Bounds on the magnetization curve of the spin-1 Heisenberg antiferromagnet on the columnar dimer square lattice, J = (1/3, 1/4, 1)

Spins 1 sit on the infinite columnar dimer square lattice. Its 2D cell has two sites (A1, A2), and A2(−1,0) is A2 shifted by (−1,0) cells. Each cell's four bonds form three symmetry classes:
class 1, J₁ = 1/3: A1–A2 (making dimers)
class 2, J₂ = 1/4: A1–A2(−1,0) (making dimers)
class 3, J₃ = 1: A1–A1(0,1), A2–A2(0,1) (making chains)
H = Σ J Sᵢ·Sⱼ − h Σ Sᶻᵢ counts each bond once, with ħ = 1. Bound the ground-state energy per site e at every h ≥ 0, and the field h* at which all spins become polarized.

Decimal bounds and ranges are rounded outwards (lower ends down, upper ends up). Gaps and the trial energy's size come from the rounded bounds.

Let c₁, c₂, c₃ be the mean of ⟨S·S⟩ over each class, and m that of ⟨Sᶻ⟩. Then e = (1/6)c₁ + (1/8)c₂ + c₃ − hm. A piece with total spin T has Tᶻ ≤ T, so any rising line under its levels, plotted against T, is an operator inequality in Tᶻ. Averaged over the piece's symmetry copies, it holds for these means in any state. S₁, S₂, … are a piece's spins as listed, and a sum of spins shares its letter with its quantum number.

The bond A1–A2 has levels −2, −1, 1 at T = 0, 1, 2, so c₁ ≥ max[−2, 2m − 2, 4m − 3].
The bond A1–A2(−1,0) likewise gives c₂ ≥ max[−2, 2m − 2, 4m − 3].
The bond A1–A1(0,1) likewise gives c₃ ≥ max[−2, 2m − 2, 4m − 3].
(a) On the two-arm star {A1, A1(0,1), A1(0,−1)}, K = S₂+S₃ and T = S₁+K give S₁·K = (1/2)T(T+1) − (1/2)K(K+1) − 1. Its lowest level for each T is −2, −3, −1, 2 at T = 0, 1, 2, 3, and Tᶻ averages to 3m. So
  2c₃ ≥ max[−3, 6m − 5, 9m − 7].
(b) On the square {A1, A2(0,1), A2, A1(0,1)} (opposite corners first), K = S₁+S₂, L = S₃+S₄ and T = K+L give K·L = (1/2)T(T+1) − (1/2)L(L+1) − (1/2)K(K+1). Its lowest level for each T is −6, −5, −3, 0, 4 at T = 0, 1, 2, 3, 4, and Tᶻ averages to 4m. So
  2c₁ + 2c₃ ≥ max[−6, 4m − 6, 8m − 7, 12m − 9, 16m − 12].
(c) The square {A1, A2(−1,1), A1(0,1), A2(−1,0)} (opposite corners first) has the levels of (b), and Tᶻ averages to 4m. So
  2c₂ + 2c₃ ≥ max[−6, 4m − 6, 8m − 7, 12m − 9, 16m − 12].
(d) On the four-arm star {A1, A2, A1(0,1), A1(0,−1), A2(−1,0)}, K = S₂+S₃+S₄+S₅ and T = S₁+K give S₁·K = (1/2)T(T+1) − (1/2)K(K+1) − 1. Its lowest level for each T is −2, −3, −4, −5, −1, 4 at T = 0, 1, 2, 3, 4, 5, and Tᶻ averages to 5m. So
  c₁ + c₂ + 2c₃ ≥ max[−5, 20m − 17, 25m − 21].

Minimizing e under these, with c₁ ≤ 1, c₂ ≤ 1, c₃ ≤ 1 and |m| ≤ 1, gives a broken line:
h | optimal c₁, c₂, c₃ | optimal m | e ≥
0 to 1/12 | −3/2, −1/2, −3/2 | 0 | −29/16
1/12 to 31/12 | −1, −1, −3/2 | 1/4 | −43/24 − (1/4)h
31/12 to 55/12 | −1/2, −1/2, −1 | 1/2 | −55/48 − (1/2)h
55/12 to 31/6 | 0, 0, 0 | 3/4 | −(3/4)h
above 31/6 | 1, 1, 1 | 1 | 31/24 − h
As e is concave in h, and its slope is at least −1, only the corners need proof, each by a positive combination of the inequalities:
  h = 0: e = (17/24)c₃ + (1/24)(c₁ + c₃) + (1/8)(c₁ + c₂ + 2c₃) ≥ −17/16 − 1/8 − 5/8 = −29/16
  h = 1/12: e = (17/24)c₃ + (1/24)(c₁ + c₃ − 2m) + (1/8)(c₁ + c₂ + 2c₃) ≥ −17/16 − 1/8 − 5/8 = −29/16
  h = 31/12: e = (17/24)(c₃ − 2m) + (1/6)(c₁ + c₃ − 4m) + (1/8)(c₂ + c₃ − 4m) ≥ −17/12 − 7/12 − 7/16 = −39/16
  h = 55/12: e = (17/24)(c₃ − 4m) + (1/6)(c₁ + c₃ − 6m) + (1/8)(c₂ + c₃ − 6m) ≥ −17/8 − 3/4 − 9/16 = −55/16
  h = 31/6: e = (1/6)(c₁ − 4m) + (1/8)(c₂ − 4m) + (c₃ − 4m) ≥ −1/2 − 3/8 − 3 = −31/8

Trial states give upper bounds. In the cone state the spins have azimuth 0° at A1, 180° at A2, advancing by 0° and 180° per cell along the axes, and one polar angle θ. So e ≤ −(31/24) sin²θ + (31/24) cos²θ − h cos θ, which is least at cos θ = (6/31)h, up to 1.
State 1 has all spins up: c₁ = 1, c₂ = 1, c₃ = 1 and m = 1, so e ≤ 31/24 − h.

The pieces are added one at a time below. Gaps are relative to 1.291, the size of the trial energy at h = 0. The last column is what the inequalities allow once e is at most the trial energy, before that is rounded.
h | e ≥ from bonds | with (a) | with (b) | with (c) | with (d) | e ≤ | gap | m over its saturated value
0 | −2.584 | −2.084 | −2.000 | −1.938 | −1.813 | −1.291 (cone) | 40% | ≤ 0.45
1 | −2.584 | −2.188 | −2.105 | −2.042 | −2.042 | −1.388 (cone) | 51% | ≤ 0.58
2 | −2.584 | −2.438 | −2.355 | −2.292 | −2.292 | −1.678 (cone) | 48% | ≤ 0.69
3 | −2.792 | −2.792 | −2.709 | −2.646 | −2.646 | −2.162 (cone) | 37% | 0.12 to 0.80
4 | −3.292 | −3.292 | −3.209 | −3.146 | −3.146 | −2.840 (cone) | 24% | 0.28 to 0.89
5 | −3.792 | −3.792 | −3.750 | −3.750 | −3.750 | −3.711 (cone) | 3.0% | 0.65 to 0.99

Above h = 31/6 the lower bound equals the polarized state's energy, so h* ≤ 31/6 < 5.167. The cone is lower than that state up to h = 31/6. So h* = 31/6 exactly.